Weighted cluster bounds for the spinless model with two repulsions on the ruby lattice at n = 1/2

Spinless fermions move on an infinite two-dimensional lattice with sites A, B, C, D, E and F in each cell. Each cell's bonds, with the far end's cell offset in brackets, are of three types:
  α: A–B, A–F, B–C, C–D, D–E, E–F, with t = 1, V = 3
  β: A–C(1,0), F–D(1,0), A–E(0,1), B–D(0,1), E–C(1,−1), F–B(1,−1), with t = 1, V = 3
  γ (farther pairs): A–D(1,0), F–C(1,0), A–D(0,1), B–E(0,1), E–B(1,−1), F–C(1,−1), with t = 0, V = 1.5
Each site has six bonds.

  H = Σ_bonds [−t T_ij + V q_i q_j],

with T_ij = c†_i c_j + h.c. and q_i = n_i − ½. There are n = 1/2 fermions per site, or 3 per cell, and e is the ground-state energy per site. How well do clusters of 2 to 14 sites bound e from below?

Bounds are rounded outwards (lower ones down, upper ones up). Unless stated otherwise, gaps and percentages come from the printed numbers.

Single bonds. First write H as a sum of two-site operators h.
  α, 6 per cell: h = −T_12 + 3 q_1 q_2. With N = 0 to 2 fermions the lowest levels are 0.75, −1.75 and 0.75.
  β, 6 per cell: the same h as α.
  γ, 6 per cell: h = 1.5 q_1 q_2. The levels are 0.375, −0.375 and 0.375.
The minima add, so e ≥ [6 × (−1.75) + 6 × (−1.75) + 6 × (−0.375)]/6 = −3.8750.

Upper bounds come from trial states. Uncorrelated sites, filled at random, have energy 0. A Hartree–Fock state in a tripled cell (densities that differ by up to 0.79 on equivalent sites) gives e ≤ −1.2254. Separate strips holding 8/9 of the bonds, in matrix-product states of bond dimension 50, give e ≤ −1.1823. A gap is the distance from a lower bound to −1.2254, relative to the energy 1.2254 gained over the uncorrelated sites.

Anderson's clusters. Averaging a ground state over the lattice's symmetries keeps its energy and gives equivalent terms equal means. All sites are equivalent. So if a cluster operator h has the same total coefficient, for each type of term, as one cell of H − μ Σ q_i, then 6e = ⟨h⟩, which is at least the lowest level λ of h over all sectors of particle number. Each bound has its own best μ, and a cluster's means refer to a mixture of the lowest states of h with the right density. The table gives the lower bound on e when each total is shared equally, and when the shares are optimized. Sites are named by position, so B10 is site B of cell (1,0).
row | sites | shape | bonds | largest sector | equal weights | optimized | gap | seconds
(a) | A00 B00 D01 | triangle | 1α 1β 1γ | 3 | −2.2131 | −2.2131 | 81% | <0.1
(b) | A00 B00 D01 E01 | complete graph | 2α 2β 2γ | 6 | −1.8181 | −1.8181 | 48% | <0.1
(c) | A00 B00 D01 E01 C10 | five triangles | 2α 4β 2γ | 10 | −1.8905 | −1.7791 | 45% | <0.1
(d) | A01 F01 E02 B10 C11 D11 | six triangles | 2α 6β 2γ | 20 | −2.0283 | −1.7791 | 45% | <0.1
(e) | A00 B00 F00 D01 E01 C10 | six triangles | 3α 4β 3γ | 20 | −1.7078 | −1.4746 | 20% | 0.2
(f) | A00 B00 F00 D01 E01 C10 D10 | nine triangles | 4α 5β 4γ | 35 | −1.5867 | −1.4373 | 17% | 0.2
(g) | A01 B01 F01 D02 E02 B10 C11 D11 | ten triangles | 4α 7β 4γ | 70 | −1.7255 | −1.4342 | 17% | 0.5
(h) | A00 B00 F00 D01 E01 F01 B10 C10 | ten triangles | 5α 5β 5γ | 70 | −1.5864 | −1.4280 | 17% | 0.5
(i) | A01 F01 E02 F02 B10 B11 C11 D11 D12 | eleven triangles | 4α 9β 4γ | 126 | −1.7392 | −1.4317 | 17% | 0.4
(j) | A00 B00 F00 D01 E01 F01 B10 C10 D10 | 13 triangles | 6α 6β 6γ | 126 | −1.4846 | −1.4022 | 14% | 0.2
(k) | A01 B01 F01 D02 E02 F02 B10 B11 C11 D11 | 14 triangles | 6α 8β 6γ | 252 | −1.5683 | −1.4011 | 14% | 0.8
(l) | A00 A01 E01 F01 E02 A10 B10 C10 C11 D11 E11 C20 | 16 triangles | 6α 12β 6γ | 924 | −1.6331 | −1.3972 | 14% | 0.9
(m) | A01 B01 E01 F01 D02 E02 F02 B10 C10 B11 C11 D11 | 18 triangles | 8α 9β 8γ | 924 | −1.4987 | −1.3671 | 12% | 4
(n) | A01 F01 E02 F02 A10 B10 A11 B11 C11 D11 E11 F11 D12 C20 | 18 triangles, 6-ring | 9α 12β 8γ | 3432 | −1.5461 | −1.3563 | 11% | 7
(o) | A01 B01 E01 F01 D02 E02 F02 A10 B10 C10 B11 C11 D11 E11 | 22 triangles | 10α 10β 10γ | 3432 | −1.4797 | −1.3515 | 10% | 3
With equal weights (c), (d), (g), (i), (k), (l), (m) and (n) each lose to some smaller cluster. Optimized, (e) with 6 sites beats every equal-weight row.

Number the sites as listed, from 1. Row (c) has bonds α 12 34, β 14 15 23 45, γ 13 24. Its optimized weights, at μ = −0.11, round to
  h = −6(T_12 + T_34)/2 − 3 T_14 − 3 T_23 + 18(q_1 q_2 + q_3 q_4)/2 + 8.65 q_1 q_4 + 4.85(q_1 q_5 + q_4 q_5)/2 + 4.5 q_2 q_3 + 9(q_1 q_3 + q_2 q_4)/2 + 0.33(q_1 + q_4)/2 + 0.32(q_2 + q_3)/2 + 0.01 q_5.
With 0, 1, 2, … fermions the lowest levels are about 10.92, −5.98, −10.679, −10.670, −5.65, 11.58. The proved minimum gives e ≥ −10.6788/6 = −1.7798. A separate certificate, not shown, has less rounded coefficients, and its own minimum over all particle numbers gives −1.7791.

Row (d) has bonds α 12 56, β 13 15 24 26 35 46, γ 16 25. Its optimized weights, at μ = −0.07, round to
  h = −6(T_12 + T_56)/2 − 6(T_15 + T_26)/2 + 18(q_1 q_2 + q_5 q_6)/2 + 4.85(q_1 q_3 + q_2 q_4 + q_3 q_5 + q_4 q_6)/4 + 13.15(q_1 q_5 + q_2 q_6)/2 + 9(q_1 q_6 + q_2 q_5)/2 + 0.28(q_1 + q_2 + q_5 + q_6)/4 + 0.14(q_3 + q_4)/2.
The levels are about 11.04, −5.53, −10.659, −10.674, −10.52, −5.25, 11.46. The proved minimum gives e ≥ −10.6745/6 ≥ −1.7791.

Row (e) has bonds α 12 13 45, β 15 16 24 56, γ 14 25 36. Its optimized weights, at μ = −0.13, round to
  h = −2.79 T_12 − 2.8 T_13 − 0.41 T_45 − 2.45 T_15 − 2.52 T_16 − 0.62 T_24 − 0.41 T_56 + 9.76 q_1 q_2 + 6.47 q_1 q_3 + 1.77 q_4 q_5 + 9.09 q_1 q_5 + 5.06 q_1 q_6 + 1.81 q_2 q_4 + 2.04 q_5 q_6 + 5.13 q_1 q_4 + 2.86 q_2 q_5 + 1.01 q_3 q_6 + 0.21 q_1 + 0.18 q_2 + 0.45 q_3 + 0.23 q_4 − 0.1 q_5 − 0.19 q_6.
The levels are about 10.86, −8.75, −8.848, −8.847, −8.847, −8.31, 11.64. The proved minimum gives e ≥ −8.8482/6 = −1.4747. A separate certificate with less rounded coefficients gives −1.4746.

Row (j) has bonds α 12 13 45 56 78 89, β 15 18 24 39 58 67, γ 14 19 25 38 57 68. In its certificate, at μ = −0.08, h is the sum over rows of the coefficient times the average of the operators.
operators | equal share | mean at equal shares (uncertified) | optimized coefficient, rounded
T_ij on β bonds, total −6:
  T_15, T_18, T_58 | 1/2 | 0.12 | −4.4
  T_24, T_39, T_67 | 1/2 | 0.47 | −1.6
q_i q_j on β bonds, total 18:
  q_1 q_5, q_1 q_8, q_5 q_8 | 1/2 | −0.05 | 15.83
  q_2 q_4, q_3 q_9, q_6 q_7 | 1/2 | −0.12 | 2.17
q_i, total 0.48:
  q_1, q_5, q_8 | 1/3 | −0.01 | −0.19
  q_2, q_3, q_4, q_6, q_7, q_9 | 2/3 | 0.004 | 0.67
The terms that leave no choice add −6(T_12 + T_13 + T_45 + T_56 + T_78 + T_89)/6 + 18(q_1 q_2 + q_1 q_3 + q_4 q_5 + q_5 q_6 + q_7 q_8 + q_8 q_9)/6 + 9(q_1 q_4 + q_1 q_9 + q_2 q_5 + q_3 q_8 + q_5 q_7 + q_6 q_8)/6.
The levels are about 11.01, −1.96, −6.02, −7.92, −8.412, −8.413, −7.51, −6.57, 0.07, 11.49. The proved minimum gives e ≥ −8.4131/6 ≥ −1.4022. Equal weights let ⟨T_24⟩ exceed ⟨T_15⟩ by 0.35, and the optimum brings both to about 0.26.

Reweighting (j) gains 0.0824, or 32% of its gap at equal weights. By the unrounded bounds of separate runs, reweighting only q_i q_j gives 64% of that gain, only T_ij gives 53% and only q_i gives under 1%. Reweighting all but q_i q_j gives 54%, all but T_ij gives 64% and all but q_i gives 99%.

The gap 0.1768 of (j) splits among the terms of H by the difference of their uncertified means:
term | coefficient per site | mean in the bound | in the best trial state | part of the gap
T_ij on α bonds | −1 | 0.5314 | 0.3722 | 0.1592
T_ij on β bonds | −1 | 0.2590 | 0.2275 | 0.0315
q_i q_j on α bonds | 3 | −0.1579 | −0.1650 | −0.0213
q_i q_j on β bonds | 3 | −0.0631 | −0.0675 | −0.0132
q_i q_j on γ bonds | 1.5 | 0.0340 | 0.0478 | 0.0207
These approximate parts add up to 0.1769.

Result: −1.3515 ≤ e ≤ −1.2254, a gap of 10%. The lower bound comes from row (o), by a separate certificate that is not shown.